Bounds without integrals for a well between two plateaus

(a) A particle on the line has H = −d²/dx² + V with V = 2 tanh⁴x − tanh³x + 60 tanh²x (ħ²/2m = 1). E₀ is its lowest energy. Enclose E₀ between the extremes of local energies.
(b) As in (a), with V = 2 tanh⁴x − 2 tanh³x + 60 tanh²x.
(c) As in (a), with V = 2 tanh⁴x − 4 tanh³x + 60 tanh²x.

Bounds are rounded outwards (lower ones down, upper ones up). Gaps and percentages come from the rounded numbers as printed.

(a) Put t = tanh x ∈ (−1, 1), so that t′ = 1 − t² and V = 2t⁴ − t³ + 60t², which tends to 63 on the left and 61 on the right.

The positive function φ = exp(−∫W dx) has the local energy U = Hφ/φ = V + W′ − W². Barta's inequality gives E₀ ≥ inf U. If φ has finite energy, its energy is an average of U, so E₀ ≤ sup U too.

With W = at, U = 2t⁴ − t³ + (−a² − a + 60)t² + a, and inf U is largest near a = 7.25. For W = 29t/4,
  W′ = 29/4 − 29t²/4 and W² = 841t²/16
  U = 2t⁴ − t³ + 3t²/16 + 29/4
  U − 29/4 = 2t⁴ − t³ + 3t²/16 = 2t²(t − 1/4)² + t²/16 ≥ 0
so E₀ ≥ 29/4 = 7.25.

The same form can make sup U small instead. For W = 187t/25,
  W′ = 187/25 − 187t²/25 and W² = 34969t²/625
  U = 2t⁴ − t³ − 2144t²/625 + 187/25
  187/25 − U = −2t⁴ + t³ + 2144t²/625 = t²(t + 1)(3 − 2t) + 269t²/625 ≥ 0
so E₀ ≤ 187/25 = 7.48. Here W runs from −187/25 to 187/25, so φ decays at both ends.

So 7.250 ≤ E₀ ≤ 7.480, a gap of 3.2% of the zero-point energy. Numerically (uncertified) E₀ ≈ 7.2838. On the same scale the lower bound misses it by 0.46%, and the upper by 2.7%.

(b) Put t = tanh x ∈ (−1, 1), so that t′ = 1 − t² and V = 2t⁴ − 2t³ + 60t², which tends to 64 on the left and 60 on the right.

With W = at, U = 2t⁴ − 2t³ + (−a² − a + 60)t² + a, and inf U is largest near a = 7.23. For W = 289t/40,
  W′ = 289/40 − 289t²/40 and W² = 83521t²/1600
  U = 2t⁴ − 2t³ + 919t²/1600 + 289/40
  U − 289/40 = 2t⁴ − 2t³ + 919t²/1600 = 2t²(t − 1/2)² + 119t²/1600 ≥ 0
so E₀ ≥ 289/40 > 7.22.

The same form can make sup U small instead. For W = 151t/20,
  W′ = 151/20 − 151t²/20 and W² = 22801t²/400
  U = 2t⁴ − 2t³ − 1821t²/400 + 151/20
  151/20 − U = −2t⁴ + 2t³ + 1821t²/400 = t²(t + 1)(4 − 2t) + 221t²/400 ≥ 0
so E₀ ≤ 151/20 = 7.55. Here W runs from −151/20 to 151/20, so φ decays at both ends.

So 7.22 ≤ E₀ ≤ 7.55, a gap of 4.5% of the zero-point energy. Numerically (uncertified) E₀ ≈ 7.283. On the same scale the lower bound misses it by 0.87%, and the upper by 3.7%.

(c) Put t = tanh x ∈ (−1, 1), so that t′ = 1 − t² and V = 2t⁴ − 4t³ + 60t², which tends to 66 on the left and 58 on the right.

With W = bt² + at, U = (2 − b²)t⁴ − (2ab + 2b + 4)t³ + (−a² − a + 60)t² + 2bt + a, and inf U is largest near a = 7.19 and b = −0.0897. For W = 36t/5 − t²/10,
  W′ = t³/5 − 36t²/5 − t/5 + 36/5 and W² = t⁴/100 − 36t³/25 + 1296t²/25
  U = 199t⁴/100 − 59t³/25 + 24t²/25 − t/5 + 36/5
  U − 179/25 = (199/100)t²(t − 118/199)² + (1/4)(t − 2/5)² + 41t²/3980 ≥ 0
so E₀ ≥ 179/25 = 7.16.

The same form can make sup U small instead. For W = 37t/5 − 4t²/15,
  W′ = 8t³/15 − 37t²/5 − 8t/15 + 37/5 and W² = 16t⁴/225 − 296t³/75 + 1369t²/25
  U = 434t⁴/225 + 12t³/25 − 54t²/25 − 8t/15 + 37/5
  149/20 − U = (t + 1/8)²[(t + 1)(869/450 − 434t/225) + 1861/7200] + (97/6144 − 203t/14400) ≥ 0
so E₀ ≤ 149/20 = 7.45. Here W runs from −23/3 to 107/15, so φ decays at both ends.

So 7.160 ≤ E₀ ≤ 7.450, a gap of 4.0% of the zero-point energy. Numerically (uncertified) E₀ ≈ 7.2813. On the same scale the lower bound misses it by 1.7%, and the upper by 2.3%.